Torsional levels of succinonitrile

Let φ be the C–C–C–C dihedral angle of succinonitrile (SMILES N#CCCC#N). In cm⁻¹, on 2π-periodic functions,

H = −(d/dφ)F(d/dφ) + V, F = 0.899 + 0.373 cos φ + 0.284 cos 2φ + 0.139 cos 3φ + 0.062 cos 4φ,
V = 842 + 328 cos φ + 118 cos 2φ + 632 cos 3φ.

V was fitted to MP2/def2-TZVP energies along a relaxed scan (rms error 6 cm⁻¹), and F to the inverse reduced moment of inertia; the rounded numbers define H. Let E₀ < E₁ < … be the levels whose states are even in φ. Bound the ground level E₀ and the spacings above it, and find what they prove about the shape of succinonitrile. All claims are about this model, not about experiment.

Bounds, including derived ones, the tabulated min U and any figure marked "at least", are rounded outwards (lower ones down, upper ones up). Percentages come from the printed numbers.

Between 0° and 180°, V peaks at 0° (1920.0) and 119° (1251.6). The well at 65° has V = 294.291 and V″ = 5666.43, so its harmonic quantum is √(2·0.730002·5666.43) = 90.956 and its harmonic ground level 339.769. The well at 180° has V = 0.000 and V″ = 5544.00, so its harmonic quantum is √(2·0.733000·5544.00) = 90.153 and its harmonic ground level 45.077.

For any S(φ), Barta's inequality with exp S gives E₀ ≥ min U, where U = V − (FS′)′ − FS′². A cosine series S makes U a polynomial in cos φ, whose minimum is checked by Sturm's theorem.

S = −21 cos φ gives U ≈ 675.1 + 286.3 cos φ + 255.5 cos 2φ + 635.5 cos 3φ + 11.8 cos 4φ + 12.1 cos 5φ + 6.8 cos 6φ, with the minima 30.9 at 66° and 15.4 at 180°.

S = −30.05 cos φ + 7.63 cos 2φ gives a U with the minima 44.490 at 76° and 44.328 at 175°.

S = −17.62341 cos φ + 15.497 cos 2φ + 2.106 cos 3φ gives a U with the minima 44.4444 at 46°, 44.4631 at 124° and 44.4408 at 175°.

cosines in S | best min U found | distance to the upper bound 44.485308, relative to the zero-point energy 44.5 | time
1 | 15.3 | 66% | 70 ms
2 | 44.32 | 0.37% | 100 ms
3 | 44.440 | 0.10% | 200 ms
4 | 44.485304 | 9.0×10⁻⁶% | 300 ms

Excited levels need another argument. Keep cos mφ for m ≤ M. Within the omitted waves H ≥ 0.671m², and only the first 4 of them couple back, so a finite matrix bounds every level from below. That floor passes E₂ only from m ≈ √(340.0/0.671) = 22.5. The upper ends are Ritz values, and the results after this table use M = 48.

M | E₀ | E₂ | time
8 | [−142, 79] | [−11, 538] | 8 ms
16 | [−23, 46] | [80, 342] | 10 ms
24 | [44.458, 44.493] | [221, 340] | 20 ms
32 | [44.485298, 44.485314] | [339.98462, 339.98497] | 30 ms
40 | [44.485307, 44.485308] | [339.984922, 339.984924] | 40 ms
48 | [44.485307, 44.485308] | [339.984922, 339.984923] | 60 ms

In this table Barta's bound with 4 cosines is passed at M = 40. The lowest harmonic level, 45.077, is too high by at least 0.59.

With E₁ in [219.0796, 219.0797], the spacing E₁ − E₀ is 174.59 to 174.60. The same truncation works in the other sector, where the bounds are subtracted before rounding. Among sin mφ, the lowest level is 88.263 to 88.264 above E₀. E₀ is about 1207.1 below the lowest peak, at 119°.

Which levels belong to the well at 65°? A Ritz vector's residual, over the certified distance to the neighbouring levels, bounds the error in any probability (Davis–Kahan), here by 4×10⁻⁶. The weights from 0° to 119°, with its symmetric images, are:

level | energy | weight
E₀ | [44.485307, 44.485308] | ≤ 0.001
E₁ | [219.0796, 219.0797] | ≤ 0.001
E₂ | [339.984922, 339.984923] | ≥ 0.999

So E₂ is the first of these levels to lie mostly in that range, and it is below the well's rim, 1251.6. That conformer of succinonitrile is 295.49 to 295.50 cm⁻¹ above the ground level. Against the well at 180°, the minima alone would say 294.29, and the harmonic levels 294.69.

Gaps and ratios use the printed bounds unless stated. Intermediate decimals and uncertified values are each rounded from full precision, but the harmonic levels and the differences between wells use the printed ones.